Bounds on the lowest ²Σ⁺ and ⁴Σ⁺ levels of LiHeH³⁺ (line with spacings R and 5R/4, R = 1.25 bohr)

Three electrons move in the continuum around fixed nuclei: Li, H and He lie on a line in that order, with spacings R and 5R/4, where R = 1.25. In atomic units Ĥ = h₁ + h₂ + h₃ + 1/r₁₂ + 1/r₁₃ + 1/r₂₃, with h = −∇²/2 − 3/r_Li − 1/r_H − 2/r_He. Energies omit the nuclear repulsion, 3/1.25 + 2/1.563 + 6/2.813 ≈ 5.813. The point group is C∞v, of whose rotations about the z axis only multiples of 45° are used to sort the states. In each of the sectors ²Σ⁺ (totally symmetric) and ⁴Σ⁺, the levels are E₀ ≤ E₁ ≤ …, with each multiplet counted once. Enclose E₀.

Bounds are rounded outwards (lower ones and ρ down, upper ones up). Percentage gaps come from the printed numbers.

The simplest bound unites the centres. With the hydrogen-like g_A = −∇²/2 − 6/r_A, h = (1/2)g_Li + (1/6)g_H + (1/3)g_He, so dropping the repulsion and filling each g's shells gives at least −40.5 for doublets (1s² 2s) and −27 for quartets (1s 2s 2p). The states of h below −0.87 are counted by the eigenvalues above 1 of its Birman–Schwinger kernel. Expanding that in 1950 Sturmians, with a bound on the rest, shows that eigenvalue number 29 is at most 0.98, so there are only 28: 10×σ + 5×π + 3×δ + φ. Gaussian orbitals |i⟩ approximate those, and 3×π + 6×σ + δ more allow for correlation. Bounds on their residuals prove h ≥ Σ eᵢ|i⟩⟨i| − 0.87(1 − P), where P projects on all 42. These are the main ones used below, with their radius about the centre of charge, their mean inverse distance from each kind of centre (which shows where they sit) and their e:

orbital | √⟨r²⟩ | ⟨1/r_Li⟩ | ⟨1/r_H⟩ | ⟨1/r_He⟩ | e
1σ | 1.24 | 2.96 | 0.85 | 0.36 | −6.039
2σ | 1.55 | 0.50 | 0.95 | 1.63 | −3.871
3σ | 1.41 | 0.82 | 1.25 | 1.07 | −3.099
1π | 1.69 | 0.78 | 0.71 | 0.42 | −2.490
4σ | 2.4 | 0.81 | 0.51 | 0.31 | −2.132
5σ | 2.7 | 0.45 | 0.55 | 0.50 | −1.710
6σ | 2.2 | 0.61 | 0.60 | 0.67 | −1.509
1δ | 2.6 | 0.44 | 0.46 | 0.36 | −1.495
1φ | 3.7 | 0.30 | 0.31 | 0.27 | −0.975

Without repulsion a configuration has its bare energy, the sum of its e. Bazley's projection restores part of the repulsion: by Cauchy–Schwarz, 1/r₁₂ is at least the operator that is (Q r₁₂ Q)⁻¹ on a set Q of orbital pairs and 0 elsewhere. One use of it is to split Ĥ into pairs, as half the sum of hᵢ + hⱼ + 2/rᵢⱼ. Each term is then above −9.071 (³Σ⁺) as a triplet and −9.227 (¹Σ⁺) as a singlet. That gives (3/4)(−9.071 − 9.227) ≥ −13.724 for doublets, which have on average 3/2 pairs of each kind, and (3/2)(−9.071) ≥ −13.607 for quartets, whose three pairs are all triplets. With the three projected repulsions kept together, a state with an electron outside P is only known to lie above the other two electrons' bound plus that electron's −0.87. That is a ceiling on the bounds, at −10.515 − 0.87 = −11.385 for doublets and −9.474 − 0.87 = −10.344 for quartets. With all pairs in Q, the sectors with the lowest bounds are:

sector | lowest configuration | bare | configurations | E₀ ≥
²Σ⁺ | (1σ)² 2σ | −6.039 − 6.039 − 3.871 = −15.949 | 2980 | −13.527
²Π | (1σ)² 1π | −6.039 − 6.039 − 2.490 = −14.568 | 4088 | −11.859
²Δ | (1σ)² 1δ | −6.039 − 6.039 − 1.495 = −13.573 | 3052 | ceiling
²Φ | (1σ)² 1φ | −6.039 − 6.039 − 0.975 = −13.053 | 2065 | ceiling
⁴Σ⁺ | 1σ 2σ 3σ | −6.039 − 3.871 − 3.099 = −13.009 | 1248 | −11.373
⁴Π | 1σ 2σ 1π | −6.039 − 3.871 − 2.490 = −12.400 | 1936 | −10.890
⁴Δ | 1σ 2σ 1δ | −6.039 − 3.871 − 1.495 = −11.405 | 1408 | ceiling
⁴Σ⁻ | 1σ (1π)² | −6.039 − 2.490 − 2.490 = −11.019 | 896 | ceiling
⁴Φ | 1σ 2σ 1φ | −6.039 − 3.871 − 0.975 = −10.885 | 956 | ceiling

The next bare energies in ²Σ⁺ are (1σ)² 3σ at −15.177, (1σ)² 4σ at −14.210 and (1σ)² 5σ at −13.788. The next bare energies in ⁴Σ⁺ are 1σ 2σ 4σ at −12.042, 1σ 2σ 5σ at −11.620 and 1σ 2σ 6σ at −11.419. With Q limited to pairs of the lowest orbitals (32 s in all), the ceiling and the first two levels' bounds are:

orbitals | ²Σ⁺ ceiling | E₀ ≥ | E₁ ≥ | ⁴Σ⁺ ceiling | E₀ ≥ | E₁ ≥
2 | −11.592 | −13.822 | −13.762 | −10.369 | −12.599 | −11.632
3 | −11.571 | −13.731 | −12.834 | −10.353 | −11.616 | −11.500
5 | −11.568 | −13.727 | −12.831 | −10.353 | −11.616 | −11.500
8 | −11.541 | −13.701 | −12.528 | −10.352 | −11.492 | −11.193
12 | −11.532 | −13.686 | −12.495 | −10.349 | −11.445 | −10.874
18 | −11.523 | −13.676 | −12.479 | −10.349 | −11.437 | −10.739
28 | −11.518 | −13.670 | −12.467 | −10.348 | −11.426 | −10.736
36 | −11.470 | −13.620 | −12.404 | −10.347 | −11.410 | −10.723
42 | −11.385 | −13.527 | −12.285 | −10.344 | −11.373 | −10.707

For a normalized ψ of K symmetrized correlated Gaussians, λ = ⟨Ĥ⟩ is an upper bound and r = (Ĥ − λ)ψ is the residual. If λ < ρ ≤ E₁, then (Ĥ − E₀)(Ĥ − ρ) ≥ 0, which gives Temple's E₀ ≥ λ − ‖r‖²/(ρ − λ). Even with half its kinetic energy, h is certified to stay above −12. So with T the electrons' kinetic energy and any s > 0, Ĥ + c ≥ (T + s)/2 for c = 36 + s/2. Dividing the product by Ĥ + c discounts the residual's short wavelengths, and gives the weighted bound E₀ ≥ λ − μ(ρ + c)/(ρ − λ) for a certified μ ≥ 2⟨r|(T + s)⁻¹|r⟩. Both norms are rounded up far enough to cover the rounding of λ.

²Σ⁺ has ρ = −12.285, s = 10 and c = 41:

K | λ | ‖r‖² | μ | Temple's bound | weighted bound | seconds
4 | −13.203 | 30.1 | 0.264 | −46.0 | −21.461 | 0.1
8 | −13.315 | 22.7 | 0.111 | −35.4 | −16.410 | 0.3
16 | −13.368 | 14.6 | 0.0441 | −26.9 | −14.538 | 0.9
32 | −13.388 | 9.10 | 0.0139 | −21.64 | −13.750 | 1.8
64 | −13.393 | 4.75 | 0.00390 | −17.69 | −13.495 | 5.1
128 | −13.3951 | 2.46 | 0.000810 | −15.62 | −13.4161 | 22
256 | −13.39546 | 1.25 | 0.000170 | −14.53 | −13.39986 | 76

In the last row ρ − λ = 1.11046, so the weighted bound subtracts 0.000170·28.715/1.11046 ≤ 0.00440.

⁴Σ⁺ has ρ = −10.707, s = 10 and c = 41:

K | λ | ‖r‖² | μ | Temple's bound | weighted bound | seconds
4 | −11.104 | 23.5 | 0.253 | −70.3 | −30.410 | 0.09
8 | −11.239 | 21.3 | 0.144 | −51.3 | −19.439 | 0.2
16 | −11.305 | 12.7 | 0.0611 | −32.6 | −14.401 | 0.6
32 | −11.336 | 8.70 | 0.0223 | −25.2 | −12.410 | 1.8
64 | −11.347 | 5.05 | 0.00667 | −19.24 | −11.663 | 5.7
128 | −11.3500 | 2.68 | 0.00142 | −15.52 | −11.4169 | 22
256 | −11.3506 | 1.26 | 0.000314 | −13.31 | −11.3654 | 84

In the last row ρ − λ = 0.6436, so the weighted bound subtracts 0.000314·30.293/0.6436 ≤ 0.0148.

Here are the lower bounds together. In brackets is each one's gap to the best upper bound, relative to the ionization energy (the ion's ground energy, from a separate trial function, less this level's upper bound: −10.393 + 13.395 = 3.002 for ²Σ⁺) and the mean electron repulsion (1.608 for ⁴Σ⁺).

method | ²Σ⁺ | ⁴Σ⁺
united centres | −40.5 (903%) | −27 (973%)
bare | −15.949 (85%) | −13.009 (103%)
pairs | −13.724 (11%) | −13.607 (140%)
Bazley, 42 orbitals | −13.527 (4.4%) | −11.373 (1.4%)
Temple | −14.53 (38%) | −13.31 (122%)
weighted | −13.39986 (0.15%) | −11.3654 (0.92%)
E₀ ∈ | [−13.39986, −13.39546] | [−11.3654, −11.3506]

⁴Σ⁺ − ²Σ⁺ is in [2.03006, 2.04926], and the first row whose bound on ⁴Σ⁺ proves that order is "bare". Adding at least 5.813 for the centres puts ²Σ⁺ above −7.587, at least 1.635 above separated ground-state Li⁺ + He⁺ + H⁺ (at most −(3 − 5/16)² − 2 ≤ −9.222, by a screened 1s² trial function). Adding at least 5.813 for the centres puts ⁴Σ⁺ above −5.553, at least 1.447 above separated ground-state Li²⁺ + He⁺ + H (−9/2 − 2 − 1/2 = −7). The lowest doublet is ²Σ⁺, as the same methods give ²Π ≥ −11.859 and at least −11.385 in every other sector. The lowest quartet is ⁴Σ⁺, as the same methods give ⁴Π ≥ −10.890 and at least −10.344 in every other sector. The last trial functions have these means, which are not bounds (Σ runs over the electrons or their pairs, and equivalent centres are averaged):

state | kinetic energy | r₁₂ | Σ1/rᵢⱼ | Σ1/r_Li | Σ1/r_H | Σ1/r_He
²Σ⁺ | 9.174 | 2.10 | 2.342 | 5.707 | 2.453 | 2.669
⁴Σ⁺ | 8.549 | 2.22 | 1.608 | 4.185 | 2.895 | 3.029